Weighted Anderson clusters for the spin-(3/2, ½, 3/2) Heisenberg double comb

Each cell n ∈ ℤ has spins aₙ, bₙ and cₙ of lengths 3/2, ½ and 3/2 (ħ = 1), and

H = Σₙ [bₙ·bₙ₊₁ + 0.25 (aₙ·bₙ + bₙ·cₙ)].

Bound the ground-state energy per cell, e, by sharing each coupling among its copies in a finite cluster, equally and then optimally.

Gaps and percentage ranges come from the printed, rounded bounds, and the ranges are rounded outwards (lower ends down, upper ends up).

If the translates of K add up to H, then e is at least K's lowest level. All bounds are verified and rounded outwards. On the consecutive sites b₁, c₁, a₂, b₂ (written b₁…b₂), equal shares give

K = b₁·b₂ + (1/4) (a₂·b₂ + b₁·c₁).

For total spin 0, with b₁ + c₁ of length 1 or 2, the matrix is [[−3/4, √15/8], [√15/8, 0]]. The sectors of K begin at −(3 + 2√6)/8 ≈ −0.9874 for total spin 0 (2 multiplets), −0.963 for 1 (4), −0.908 for 2 (4), −0.786 for 3 (3) and 0.625 for 4 (1). So e ≥ −0.988.

On a₁…b₂, equal shares give

K = b₁·b₂ + (1/8) (a₁·b₁ + a₂·b₂) + (1/4) b₁·c₁.

The lowest sectors of K begin at −0.885 for total spin ½ (8 multiplets), −0.9393 for 3/2 (13), −0.916 for 5/2 (12) and −0.879 for 7/2 (8). So e ≥ −0.940.

The lowest multiplet has ⟨a₁·b₁⟩ = −0.57 and ⟨a₂·b₂⟩ = −0.75. To first order, moving part of a positive coupling to a copy with a higher mean raises the level. Optimizing and rounding gives

K = b₁·b₂ + 0.25 a₁·b₁ + 0.25 b₁·c₁.

For total spin 9/2, with a₁ + b₁, a₁ + b₁ + c₁ and a₁ + b₁ + c₁ + a₂ of lengths (1, 5/2, 4), (2, 5/2, 4), (2, 7/2, 4) or (2, 7/2, 5), the matrix is [[−17/32, 33√7/224, 3√70/280, √330/40], [33√7/224, 79/224, −3√10/280, −√2310/280], [3√70/280, −3√10/280, 169/280, −√231/140], [√330/40, −√2310/280, −√231/140, 3/40]]. The lowest sectors of K begin at −(5 + √97)/16 ≈ −0.9281 for total spin 3/2, −(5 + √97)/16 ≈ −0.9281 for 5/2, −(5 + √97)/16 ≈ −0.9281 for 7/2 and −(5 + √97)/16 ≈ −0.9281 for 9/2. So e ≥ −0.929. These shares leave a₂ out altogether.

Matrix-product states of bond dimension χ give e ≤ −0.766 (χ = 2), −0.769 (χ = 4), −0.771 (χ = 8) and −0.772 (χ = 16 to 48). For 7 of the 11 clusters tried, picked by their results, the table has the lower bound with equal shares, that level's total spin, and the bound with optimized shares. A gap is the distance to −0.772 as a fraction of |e| ≈ 0.772.

cluster | spins | states | equal shares | total spin | gap | optimized | gap | time
b₁…b₂ | 4 | 64 | −0.988 | 0 | 28% | −0.988 | 28% | 0.01 s
a₁…b₂ | 5 | 256 | −0.940 | 3/2 | 22% | −0.929 | 20% | 0.03 s
a₁…c₂ | 6 | 1024 | −0.929 | 0 | 20% | −0.929 | 20% | 0.02 s
b₁…b₃ | 7 | 2048 | −0.854 | ½ | 11% | −0.804 | 4.1% | 0.05 s
a₁…a₃ | 7 | 4096 | −0.929 | 3/2 | 20% | −0.929 | 20% | 0.05 s
c₁…c₃ | 7 | 4096 | −0.929 | 3/2 | 20% | −0.929 | 20% | 0.04 s
a₁…b₃ | 8 | 8192 | −0.838 | 1 | 8.5% | −0.804 | 4.1% | 2 s

So −0.804 ≤ e ≤ −0.772. The lower bound comes from the row b₁…b₃, whose shares are listed below. The cluster a₁…a₃, which cuts b₀·b₁ on the left and b₂·b₃, a₃·b₃ on the right, leaves an optimized gap of 0.157, which is 4.9 times the 0.032 of b₁…b₃, which cuts b₀·b₁, a₁·b₁ on the left and b₃·b₄, b₃·c₃ on the right. On b₁…b₃ optimizing gains 0.050. With the rest kept equal, reweighting bₙ·bₙ₊₁ alone recovers under 0.1% of the unrounded gain; aₙ·bₙ and bₙ·cₙ alone, over 99.9%.

On b₁…b₃, the rounded shares below, listed from left to right, prove e ≥ −0.804. At the optimum, some state of the lowest level gives all copies of a term one mean. The means are uncertified.

term | copies' means at equal shares | new shares | common mean at the optimum | trial state
bₙ·bₙ₊₁ | −0.40, −0.40 | 0.5, 0.5 | −0.392 | −0.354
aₙ·bₙ | −0.76, −1.04 | 0.25, 0 | −0.823 | −0.838
bₙ·cₙ | −1.04, −0.76 | 0, 0.25 | −0.823 | −0.838

The classical energy is −0.625, so fluctuations deepen it by 23.5 to 28.7%. Linear spin-wave theory gives −0.7670, above [−0.804, −0.772].

With coupling J on aₙ·bₙ and bₙ·cₙ, the cluster a₁…b₂ has these rounded best shares. The upper bounds use χ ≤ 16.

J | equal-share bound | shares of aₙ·bₙ | e ≥ | e ≤
0.125 | −0.801 | 0.125, 0 | −0.798 | −0.577
0.375 | −1.136 | 0.375, 0 | −1.110 | −0.990
0.5 | −1.362 | 0.5, 0 | −1.319 | −1.221
0.75 | −1.855 | 0.75, 0 | −1.774 | −1.698